Delsarte–Yudin bounds for 121 particles on the sphere S³ with the Yukawa repulsion exp(−6r)/r

N = 121 classical particles lie on the unit sphere in ℝ⁴, and r is the chord between two. The energy E sums exp(−6r)/r over all 7260 pairs, and E₀ is its minimum.

Bounds are rounded outwards (lower ones down, upper ones up). Gaps come from the printed bounds, and shares of the gap are rounded so that they add up.

Write exp(−6r)/r as f(t), with t = x·y = 1 − r²/2. The zonal polynomials of S³ are P₁ = t, P₂ = (4t² − 1)/3, P₃ = 2t³ − t, P₄ = (16t⁴ − 12t² + 1)/5, P₅ = (16t⁵ − 16t³ + 3t)/3, P₆ = (64t⁶ − 80t⁴ + 24t² − 1)/7, P₇ = 16t⁷ − 24t⁵ + 10t³ − t, … By the addition theorem, each structure factor S_k = 1 + (2/121) Σ_pairs P_k(t) is a sum of squares. For h = Σ c_k P_k,
E = 7320.5 c₀ − 60.5 h(1) + Σ_pairs (f − h) + 60.5 Σ_(k≥1) c_k S_k,
so E₀ ≥ 7320.5 c₀ − 60.5 h(1) if h ≤ f and c₁, c₂, … ≥ 0.

Where should h touch f? The uniform moments are ⟨t^j⟩ = 0, 1/4, 0, 1/8, 0, 5/64, 0, 7/128, 0, … If S₁ to S_m vanished, a particle's 120 partners would have Σ t^j = 121⟨t^j⟩ − 1 = −1, 117/4, −1, 113/8, −1, 541/64, −1, 719/128, −1, … up to j = m. Rule m, the Gauss or Radau quadrature for these sums, puts w partners at each root t of a polynomial. As f's derivatives are nonnegative, its Hermite interpolant there is an h ≤ f. Each has c_k ≥ 0, and proves E₀ ≥ 60.5 Σ w f. The last column is the rule's own 1 + Σ w P_(m+1)(t), which no real configuration can make negative. The table skips some m, and its entries are calculated from the unrounded t and w.
m | polynomial | t (w) | f(t) | lower bound | S_(m+1)
1 | 120t + 1 | −0.008 (120) | 0.0001404 | 1.0 | −39
2 | (t + 1)(476t − 113) | −1 (23.83), 0.237 (96.17) | 3.072×10⁻⁶, 0.0004900 | 2.8 | −43
3 | 464t² + 12t − 113 | −0.507 (59.44), 0.481 (60.56) | 1.727×10⁻⁵, 0.002169 | 8.0 | −22
4 | (t + 1)(678t² − 202t − 113) | −1 (8.44), −0.286 (66.34), 0.584 (45.22) | 3.072×10⁻⁶, 4.136×10⁻⁵, 0.004588 | 12.7 | −24
6 | (t + 1)(1616t³ − 486t² − 606t + 81) | −1 (3.89), −0.549 (39.01), 0.126 (52.7), 0.723 (24.4) | 3.072×10⁻⁶, 1.473×10⁻⁵, 0.0002717, 0.01550 | 23.78 | −15
7 | 1456t⁴ + 160t³ − 1032t² − 60t + 81 | −0.815 (15.99), −0.330 (42.17), 0.271 (43.2), 0.764 (18.64) | 5.697×10⁻⁶, 3.451×10⁻⁵, 0.0005911, 0.02355 | 28.19 | −9.8
9 | 352t⁵ + 80t⁴ − 320t³ − 48t² + 54t + 3 | −0.874 (9.25), −0.528 (28.04), −0.054 (38.39), 0.428 (30.92), 0.801 (13.4) | 4.664×10⁻⁶, 1.591×10⁻⁵, 0.0001135, 0.001523, 0.03599 | 32.327 | −5.0
10 | (t + 1)(3264t⁵ − 240t⁴ − 2720t³ + 144t² + 408t − 9) | −1 (1.14), −0.791 (13.92), −0.426 (29.35), 0.022 (35.38), 0.462 (27.7), 0.807 (12.51) | 3.072×10⁻⁶, 6.185×10⁻⁶, 2.353×10⁻⁵, 0.0001621, 0.001905, 0.03873 | 32.909 | −2.1
11 | 1920t⁶ + 1344t⁵ − 1840t⁴ − 1120t³ + 384t² + 168t − 9 | −0.933 (3.83), −0.720 (15.23), −0.375 (28.34), 0.049 (33.61), 0.471 (26.68), 0.808 (12.32) | 3.831×10⁻⁶, 7.907×10⁻⁶, 2.882×10⁻⁵, 0.0001847, 0.002025, 0.03934 | 33.015 | 5.9
At m = 12, the rule has a root outside (−1, 1). Rule 11 has S₁₃ = 8.5, S₁₄ = −5.2, S₁₅ = −2.8, S₁₆ = 2.7, S₁₇ = −0.055.

For an explicit h of degree 6, round the nodes to −1, −0.5, −0.5, 0.1, 0.1, 0.7, 0.7 (doubled where h is tangent). Calculated unrounded and shown to 6 decimals, f's divided differences are
order 0: 0.000003, 0.000018, 0.000018, 0.000238, 0.000238, 0.012374, 0.012374
order 1: 0.000029, 0.000067, 0.000367, 0.001196, 0.020227, 0.116471
order 2: 0.000076, 0.0005, 0.001382, 0.031718, 0.160407
order 3: 0.000385, 0.00147, 0.02528, 0.214482
order 4: 0.000987, 0.019841, 0.157668
order 5: 0.011091, 0.114856
order 6: 0.061038
h = 0.000003 + 0.000029(t + 1) + 0.000076(t + 1)(t + 0.5) + 0.000385(t + 1)(t + 0.5)² + 0.000987(t + 1)(t + 0.5)²(t − 0.1) + 0.011091(t + 1)(t + 0.5)²(t − 0.1)² + 0.061038(t + 1)(t + 0.5)²(t − 0.1)²(t − 0.7)
= 0.000063 + 0.002087t − 0.00104t² − 0.023726t³ − 0.003465t⁴ + 0.078233t⁵ + 0.061038t⁶
= 0.004138 + 0.014671 P₁ + 0.023022 P₂ + 0.027253 P₃ + 0.02276 P₄ + 0.014669 P₅ + 0.006676 P₆.
Here f − h = (t + 1)(t + 0.5)²(t − 0.1)²(t − 0.7)² f⁽⁷⁾(ξ)/5040 ≥ 0, h(1) = 0.11319 and E₀ ≥ 23.4.

Rule 11 violates S₁₄ ≥ 0. Linear programs go further, with h ≤ f proved in interval arithmetic.
degree | k > 11 held at S_k ≈ 0 | nearest shells t (w) with w ≥ 0.01, uncertified | lower bound | next S_k ≤ −0.002 (k ≤ 32) | seconds
14 | 14 | 0.058 (32.68), 0.472 (26.43), 0.809 (12.29) | 33.030 | S₁₅ = −6.8 | 0.09
15 | 14, 15 | 0.098 (26.67), 0.478 (25.54), 0.809 (12.2) | 33.063 | S₁₆ = −4.8 | 0.09
16 | 14, 15, 16 | 0.187 (15.92), 0.487 (23.92), 0.81 (12.11) | 33.097 | S₁₇ = −3.4 | 0.08
17 | 14, 15, 16, 17 | 0.291 (12.26), 0.5 (20.82), 0.81 (12.01) | 33.127 | S₁₈ = −0.92 | 0.1
32 | 14, 15, 16, 17, 18, 19, 23, 27, 28 | 0.322 (12.2), 0.506 (19.43), 0.81 (11.98) | 33.134 | – | 0.1

The best of 1000 numerical descents has, numerically, 16 kinds of site, with t from −1 to 0.868. Its verified energy gives 33.134 ≤ E₀ ≤ 33.238. Relative to the upper bound, the gap is 97% at degree 1, 92% at 2, 76% at 3, 62% at 4, 28% at 6, 15% at 7, 2.7% at 9, 0.99% at 10, 0.67% at 11, 0.63% at 14, 0.53% at 15, 0.42% at 16, 0.33% at 17 and 0.31% at 32.

Of the remaining gap of 0.104, Σ (f − h) supplies 54.8% (all shares are uncertified, and from unrounded values). Here the trial's pairs are assigned to the relaxed optimum's nearest shell in t, for the first 7 of 11:
r | partners, relaxed | partners, trial | share of gap
0.616 | 12.0 | 12.13 | 53.5%
0.994 | 19.4 | 19.77 | 1.1%
1.164 | 12.2 | 12.36 | 0.1%
1.346 | 2.86 | 0.86 | under 0.1%
1.415 | 27.5 | 29.42 | under 0.1%
1.600 | 9.52 | 11.8 | under 0.1%
1.676 | 6.24 | 0.76 | under 0.1%
The S_k supply 45.2%, with 19.8% from those that the next table leaves out. Forbidding P_k at degree 32 adds the last column to the relative gap. A 0 means zero within the solvers' tolerance.
k | c_k | relaxed S_k | trial S_k | share of gap | loss
1 | 0.0272 | 0 | 5.0×10⁻⁵ | 0.1% | 99%
2 | 0.0482 | 0 | 1.0×10⁻⁵ | under 0.1% | 94%
6 | 0.0511 | 0 | 0.0018 | 5.4% | 37%
9 | 0.0127 | 0 | 0.0025 | 1.9% | 6.2%
10 | 0.00534 | 0 | 0.028 | 8.7% | 1.1%
11 | 0.00138 | 0 | 0.085 | 6.9% | 0.040%
12 | 0 | 8.9 | 8.8 | 0% | 0
13 | 0 | 0.43 | 0.13 | 0% | 0
14 | 0.000491 | 0 | 0.084 | 2.4% | 0.22%

No slack term can exceed the gap, so a ground state has every r ≥ 0.37 (by interval bounds on the last f − h; the trial's least is 0.514) and S₁ ≤ 0.104/(60.5c₁) ≤ 0.064, or |Σx| ≤ 2.8.